Proving Temple's hypothesis for ¹A₁g, ³T₁u and ¹T₁u in H₈⁶⁺ (cube, R = 2 bohr)

Two electrons move in the continuum around fixed nuclei: H(1), H(2), H(3) and H(4) go round the base of a cube of edge R, and H(5), H(6), H(7) and H(8) lie above them in that order, where R = 2. In atomic units Ĥ = h₁ + h₂ + 1/r₁₂, with h = −∇²/2 − 1/r_H(1) − 1/r_H(2) − 1/r_H(3) − 1/r_H(4) − 1/r_H(5) − 1/r_H(6) − 1/r_H(7) − 1/r_H(8). Energies omit the nuclear repulsion, 12·1/2 + 12·1/2.8284 + 4·1/3.4641 ≈ 11.397. The point group is Oh, with H(1) at (1.00, −1.00, 1.00) and the others placed by symmetry. In each of the sectors ¹A₁g (totally symmetric), ³T₁u (transforming like z) and ¹T₁u, the levels are E₀ ≤ E₁ ≤ …, with each multiplet counted once. How much repulsion must a bound on E₁ keep for Temple's inequality to bound E₀?

Bounds are rounded outwards (lower ones and ρ down, upper ones up). Gaps and widths come from the printed numbers, and the gaps are rounded up.

For a normalized ψ of K symmetrized correlated Gaussians, λ = ⟨Ĥ⟩ is an upper bound and r = (Ĥ − λ)ψ is the residual. If λ < ρ ≤ E₁, then (Ĥ − E₀)(Ĥ − ρ) ≥ 0, which gives Temple's E₀ ≥ λ − ‖r‖²/(ρ − λ). Even with half its kinetic energy, h is certified to stay above −4.7. So with T the electrons' kinetic energy and any s > 0, Ĥ + c ≥ (T + s)/2 for c = 9.4 + s/2. Dividing the product by Ĥ + c discounts the residual's short wavelengths, and gives the weighted bound E₀ ≥ λ − μ(ρ + c)/(ρ − λ) for a certified μ ≥ 2⟨r|(T + s)⁻¹|r⟩. Both norms are rounded up far enough to cover the rounding of λ.

The states of h below −1.72 are counted by the eigenvalues above 1 of its Birman–Schwinger kernel. Expanding that in 1120 Sturmians, with a bound on the rest, shows that eigenvalue number 21 is at most 0.966, so there are only 20: 2×a₁g + 3×t₁u + t₂g + eg + a₂u + t₂u. Gaussian orbitals |i⟩ approximate those, and a₁g + eg + a₂u more allow for correlation. Bounds on their residuals prove h ≥ Σ eᵢ|i⟩⟨i| − 1.72(1 − P), where P projects on all 24. These are the main ones used below, with their radius about the centre of charge and their e:

orbital | √⟨r²⟩ | e
1a₁g | 1.52 | −3.966
1t₁u | 1.85 | −3.339
1t₂g | 2.11 | −2.755
2a₁g | 2.36 | −2.449
1eg | 2.3 | −2.354
2t₁u | 3.2 | −1.917
3t₁u | 2.8 | −1.809

Without repulsion a configuration has its bare energy, the sum of its e. A state with an electron outside P is only known to lie above −3.966 − 1.72 = −5.686, a ceiling on every bound from these orbitals. Bazley's projection restores part of the repulsion: by Cauchy–Schwarz, 1/r₁₂ is at least the operator that is (Q r₁₂ Q)⁻¹ on a set Q of configurations and 0 elsewhere, so that replacement lowers every level. A bound is set either by an eigenvalue of the matrix inside Q or by something left outside. Q starts from the lowest two configurations. Each later step adds the lowest one outside if that holds the bound down, and otherwise the one that gains most at that step. The first few give a certificate: with their bare energies D on a diagonal and a rounded matrix M ≥ Q r₁₂ Q, completing squares in D + M⁻¹ − x leaves as many negative ones as there are eigenvalues below x. That is done with the exact M⁻¹ and shown rounded, without terms under 0.0005, and rounding M and x can leave it a little below the table's row for the same configurations. The conclusions use each table's last row, and not these short certificates. Each table also shows how far below λ the two bounds on E₀ fall with that ρ, rounded up.

¹A₁g has 3·4/2 (a₁g⊗a₁g) + 3·4/2 (t₁u⊗t₁u) + 1·2/2 (t₂g⊗t₂g) + 2·3/2 (eg⊗eg) + 2·3/2 (a₂u⊗a₂u) + 1·2/2 (t₂u⊗t₂u) = 20 configurations. With K = 32 (79 s), λ = −7.359492, ‖r‖² = 0.0407, s = 1, c = 9.9 and μ = 4.17×10⁻⁵.

added to Q | its bare energy | ρ set by | ρ | ρ − λ | Temple gap | weighted gap
nothing |  | (1t₁u)² | −6.678 | 0.681492 | 0.0598 | 0.000198
(1a₁g)² | −3.966 − 3.966 = −7.932 | (1t₁u)² | −6.678 | 0.681492 | 0.0598 | 0.000198
(1t₁u)² | −3.339 − 3.339 = −6.678 | 1a₁g 2a₁g | −6.415 | 0.944492 | 0.0431 | 0.000154
1a₁g 2a₁g | −3.966 − 2.449 = −6.415 | Q's matrix | −6.201 | 1.158492 | 0.0352 | 0.000134
(1t₂g)² | −2.755 − 2.755 = −5.510 | Q's matrix | −6.176 | 1.183492 | 0.0344 | 0.000132
1t₁u 2t₁u | −3.339 − 1.917 = −5.256 | Q's matrix | −6.161 | 1.198492 | 0.0340 | 0.000131
(1eg)² | −2.354 − 2.354 = −4.708 | Q's matrix | −6.155 | 1.204492 | 0.0338 | 0.000130
all 20 |  | Q's matrix | −6.139 | 1.220492 | 0.0334 | 0.000129

Dropping the repulsion already gives ρ > λ. For the first three, with x = −6.202:

rows of M | rows of M⁻¹, to four decimals | diagonal of D + M⁻¹ − x
1.995  −0.594  −0.520 | 0.5639  0.1267  0.0956 | −1.1661
−0.594  2.327  0.419 | 0.1267  0.4715  −0.0524 | −0.0045
−0.520  0.419  2.511 | 0.0956  −0.0524  0.4268 | 0.2138

The quadratic form is about −1.166(v₁ − 0.109v₂ − 0.082v₃)² + 0.222(v₃ − 0.190v₂)² + 0.0013v₂². Outside Q nothing is below the ceiling at −5.686, so E₁ ≥ −6.202, against the table's −6.201.

³T₁u has 3·3 (a₁g⊗t₁u) + 3·1 (t₁u⊗t₂g) + 3·2 (t₁u⊗eg) + 1·2 (t₂g⊗a₂u) + 1·1 (t₂g⊗t₂u) + 2·1 (eg⊗t₂u) = 23 configurations. With K = 64 (96 s), λ = −6.882146, ‖r‖² = 0.0383, s = 2, c = 10.4 and μ = 2.58×10⁻⁵.

added to Q | its bare energy | ρ set by | ρ | ρ − λ | Temple gap | weighted gap
nothing |  | 1t₁u 1t₂g | −6.094 | 0.788146 | 0.0486 | 0.000141
1a₁g 1t₁u | −3.966 − 3.339 = −7.305 | 1t₁u 1t₂g | −6.094 | 0.788146 | 0.0486 | 0.000141
1t₁u 1t₂g | −3.339 − 2.755 = −6.094 | 1a₁g 2t₁u | −5.883 | 0.999146 | 0.0384 | 0.000117
1a₁g 2t₁u | −3.966 − 1.917 = −5.883 | 1t₁u 2a₁g | −5.788 | 1.094146 | 0.0351 | 0.000109
1t₁u 2a₁g | −3.339 − 2.449 = −5.788 | 1a₁g 3t₁u | −5.775 | 1.107146 | 0.0346 | 0.000108
1a₁g 3t₁u | −3.966 − 1.809 = −5.775 | Q's matrix | −5.741 | 1.141146 | 0.0336 | 0.000106
1t₂g 2t₁u | −2.755 − 1.917 = −4.672 | Q's matrix | −5.736 | 1.146146 | 0.0335 | 0.000105
all 23 |  | Q's matrix | −5.725 | 1.157146 | 0.0331 | 0.000105

Dropping the repulsion already gives ρ > λ. For the first three, with x = −5.743:

rows of M | rows of M⁻¹, to four decimals | diagonal of D + M⁻¹ − x
2.58  −0.40  −0.35 | 0.4013  0.0532  0.0406 | −1.1607
−0.40  2.92  0.13 | 0.0532  0.3501  −0.0082 | −0.0009
−0.35  0.13  3.29 | 0.0406  −0.0082  0.3086 | 0.1686

The quadratic form is about −1.161(v₁ − 0.046v₂ − 0.035v₃)² + 0.170(v₃ − 0.037v₂)² + 0.0013v₂². Outside Q nothing is below 1t₁u 2a₁g at −5.788, so E₁ ≥ −5.788.

¹T₁u has 3·3 (a₁g⊗t₁u) + 3·1 (t₁u⊗t₂g) + 3·2 (t₁u⊗eg) + 1·2 (t₂g⊗a₂u) + 1·1 (t₂g⊗t₂u) + 2·1 (eg⊗t₂u) = 23 configurations. With K = 64 (94 s), λ = −6.697366, ‖r‖² = 0.0518, s = 2, c = 10.4 and μ = 4.63×10⁻⁵.

added to Q | its bare energy | ρ set by | ρ | ρ − λ | Temple gap | weighted gap
nothing |  | 1t₁u 1t₂g | −6.094 | 0.603366 | 0.0859 | 0.000331
1a₁g 1t₁u | −3.966 − 3.339 = −7.305 | 1t₁u 1t₂g | −6.094 | 0.603366 | 0.0859 | 0.000331
1t₁u 1t₂g | −3.339 − 2.755 = −6.094 | 1a₁g 2t₁u | −5.883 | 0.814366 | 0.0637 | 0.000257
1a₁g 2t₁u | −3.966 − 1.917 = −5.883 | 1t₁u 2a₁g | −5.788 | 0.909366 | 0.0570 | 0.000235
1t₁u 2a₁g | −3.339 − 2.449 = −5.788 | 1a₁g 3t₁u | −5.775 | 0.922366 | 0.0562 | 0.000233
1a₁g 3t₁u | −3.966 − 1.809 = −5.775 | 1t₁u 1eg | −5.693 | 1.004366 | 0.0516 | 0.000217
1t₁u 1eg | −3.339 − 2.354 = −5.693 | ceiling | −5.686 | 1.011366 | 0.0513 | 0.000216

Dropping the repulsion already gives ρ > λ. For the first three, with x = −5.602:

rows of M | rows of M⁻¹, to four decimals | diagonal of D + M⁻¹ − x
1.890  −0.523  −0.413 | 0.5803  0.1314  0.0679 | −1.1227
−0.523  2.238  0.140 | 0.1314  0.4778  −0.0039 | −0.0142
−0.413  0.140  3.261 | 0.0679  −0.0039  0.3154 | 0.0344

The quadratic form is about −1.123(v₁ − 0.117v₂ − 0.060v₃)² + 0.0385(v₃ + 0.106v₂)² + 0.0007v₂². Outside Q nothing is below 1t₁u 2a₁g at −5.788, so E₁ ≥ −5.788.

Below, E₀ is enclosed by λ and the smallest gap. Separate Ritz calculations bound E₁ from above. The width of E₀'s enclosure is given relative to the ionization energy (the ion's ground energy, from a separate trial function, less this level's upper bound: −3.965 + 7.359 = 3.394 for ¹A₁g, −3.965 + 6.882 = 2.917 for ³T₁u, −3.965 + 6.697 = 2.732 for ¹T₁u).

sector | leading configurations of E₀ → E₁ (uncertified) | E₀ | width | E₁ | E₁ − E₀
¹A₁g | (1a₁g)² (96%) → (1t₁u)² (91%) | [−7.359621, −7.359492] | 0.0038% | [−6.139, −6.084] | [1.220, 1.276]
³T₁u | 1a₁g 1t₁u (99%) → 1t₁u 1t₂g (96%) | [−6.882251, −6.882146] | 0.0036% | [−5.725, −5.704] | [1.157, 1.179]
¹T₁u | 1a₁g 1t₁u (95%) → not identified | [−6.697582, −6.697366] | 0.0079% | [−5.686, −5.559] | [1.011, 1.139]

The second Ritz value of ψ's Gaussians, −5.959 in ¹A₁g, −5.638 in ³T₁u and −5.477 in ¹T₁u, is above E₁ and would be a false ρ. The lowest triplet is ³T₁u, as the same methods give ³T₂g ≥ −6.302, ³T₁g ≥ −6.253, ³A₁g ≥ −6.016 and at least −5.917 in every other sector.